Bounds on Be₂Li⁹⁺ (isosceles triangle with apex angle 120°, R = 1.25 bohr) carried over from other molecules

Two electrons move in the continuum around fixed nuclei: Be(1) and Be(2) are each a distance R from Li, at an angle of 120°, where R = 1.25. In atomic units Ĥ = h₁ + h₂ + 1/r₁₂, with h = −∇²/2 − 4/r_Be(1) − 3/r_Li − 4/r_Be(2). Energies omit the nuclear repulsion, 2·12/1.25 + 16/2.165 ≈ 26.590. The point group is C2v, with Be(1) at (0, 1.08, −0.17), Li at (0, 0, 0.45) and Be(2) at (0, −1.08, −0.17). How well do certified results for other charges and sizes bound the energy E of its lowest singlet and triplet, with no new integral?

Bounds are rounded outwards (lower ones down, upper ones up), with L/κ and its weighted sum rounded down and the cost of missing charge up. Percentages come from the printed numbers.

Let another molecule have the certified lower bound L, and fit on some of these centres when enlarged κ times. Scaling gives κT − ΣZ/r + 1/r₁₂ ≥ L/κ with its charges Z, where T is the kinetic energy. Averaging over equivalent placings shares those charges out. From a library of solved molecules of comparable charge and size, a linear program picks some, with weights w that use no more repulsion than Ĥ has (Σw ≤ 1), and leave a share t = 1 − Σwκ ≥ 0 of T. If charges totalling z are missing once w is rounded down, they and tT are bounded like a hydrogenic atom, which costs z²/t for singlets and 5z²/(8t) for triplets. Then E is at least Σ wL/κ less that cost. Each row names a molecule, its charges and the centres that it is put on, and κ is the first two centres' distance here over that in the molecule (rounded up if irrational).

singlets of diatomics | L | κ | Z at Be(1) | Z at Li | L/κ | w
C₂¹⁰⁺ (6, 6) on Be(1), Li | −44.857 | 1.25/1.25 = 1 | 3 | 6 | −44.857 | 0.235
N₂¹²⁺ (7, 7) on Be(1), Li | −62.137 | 1.25/1 = 1.25 | 3.5 | 7 | −49.710 | 0.226
F₂¹⁶⁺ (9, 9) on Be(1), Be(2) | −94.620 | 2.165064/1.25 ≈ 1.73206 | 9 | 0 | −54.629 | 0.277
weighted sum |  | 0.99728062 | 3.989 | 2.992 | −36.9081 | 0.738

With z = 2·0.011 + 0.008 and t = 0.00271938, E ≥ −36.9081 − 0.3310 = −37.2391.

singlets of up to three centres | L | κ | Z at Be(1) | Z at Li | L/κ | w
Li₂He⁶⁺ (3, 2, 3) on Be(1), Li, Be(2) | −13.736 | 1.25/1.5 = 5/6 | 3 | 2 | −16.484 | 0.628
B₃¹³⁺ (5, 5, 5) on Be(1), Li, Be(2) | −43.253 | 1.25/1 = 1.25 | 5 | 5 | −34.603 | 0.113
C₃¹⁶⁺ (6, 6, 6) on Be(1), Li, Be(2) | −57.372 | 1.25/1 = 1.25 | 6 | 6 | −45.898 | 0.195
C₂¹⁰⁺ (6, 6) on Be(1), Be(2) | −43.354 | 2.165064/1.5 ≈ 1.44338 | 6 | 0 | −30.037 | 0.061
weighted sum |  | 149456927/150000000 | 3.985 | 2.991 | −25.0445 | 0.997

With z = 2·0.015 + 0.009 and t = 543073/150000000, E ≥ −25.0445 − 0.4202 = −25.4647. From above, the library's best singlet trial function for this shape, that of Li₂He⁶⁺ (3, 2, 3) on Be(1), Li, Be(2), with κ = 5/6, has T ≤ 8.376, 1/r₁₂ ≤ 0.441 and Σ1/r ≥ 3.245 at Be(1)/Be(2) and 1.539 at Li, so E ≤ 8.376/(5/6)² + (0.441 − 8·3.245 − 3·1.539)/(5/6) ≤ −24.101.

triplets of diatomics | L | κ | Z at Be(1) | Z at Li | L/κ | w
BeLi⁵⁺ (4, 3) on Li, Be(1) | −15.518 | 1.25/2 = 0.625 | 1.5 | 4 | −24.829 | 0.345
C₂¹⁰⁺ (6, 6) on Be(1), Li | −44.837 | 1.25/1.25 = 1 | 3 | 6 | −44.837 | 0.269
F₂¹⁶⁺ (9, 9) on Be(1), Be(2) | −94.619 | 2.165064/1.25 ≈ 1.73206 | 9 | 0 | −54.629 | 0.296
weighted sum |  | 0.99731476 | 3.9885 | 2.994 | −36.7974 | 0.91

With z = 2·0.0115 + 0.006 and t = 0.00268524, E ≥ −36.7974 − 0.1958 = −36.9932.

triplets of up to three centres | L | κ | Z at Be(1) | Z at Li | L/κ | w
Li₂He⁶⁺ (3, 2, 3) on Be(1), Li, Be(2) | −13.717 | 1.25/1.5 = 5/6 | 3 | 2 | −16.461 | 0.4
Be₂H⁷⁺ (4, 1, 4) on Be(1), Li, Be(2) | −20.043 | 1.25/1.5 = 5/6 | 4 | 1 | −24.052 | 0.2
B₃¹³⁺ (5, 5, 5) on Be(1), Li, Be(2) | −42.277 | 1.25/1 = 1.25 | 5 | 5 | −33.822 | 0.4
weighted sum |  | 1 | 4 | 3 | −24.9236 | 1

No charge is missing, so E ≥ −24.9236. From above, the library's best triplet trial function for this shape, that of Li₂He⁶⁺ (3, 2, 3) on Be(1), Li, Be(2), with κ = 5/6, has T ≤ 8.583, 1/r₁₂ ≤ 0.421 and Σ1/r ≥ 3.287 at Be(1)/Be(2) and 1.498 at Li, so E ≤ 8.583/(5/6)² + (0.421 − 8·3.287 − 3·1.498)/(5/6) ≤ −24.083.

Solving this system directly shows the losses. In brackets is each bound's distance from the direct upper bound, relative to the ionization energy (the ion's ground energy, from a separate trial function, less this level's upper bound: −12.465 + 24.260 = 11.795 for ¹A₁, −12.465 + 24.238 = 11.773 for ³B₂):

spin | direct enclosure | direct, without electron repulsion | carried lower bounds | carried upper bound
singlet | [−24.261019, −24.260883] | −24.944 (5.8%) | −37.2391 (110%), −25.4647 (10%) | −24.101 (1.4%)
triplet | [−24.2388579, −24.2388126] | −24.763 (4.5%) | −36.9932 (108%), −24.9236 (5.8%) | −24.083 (1.3%)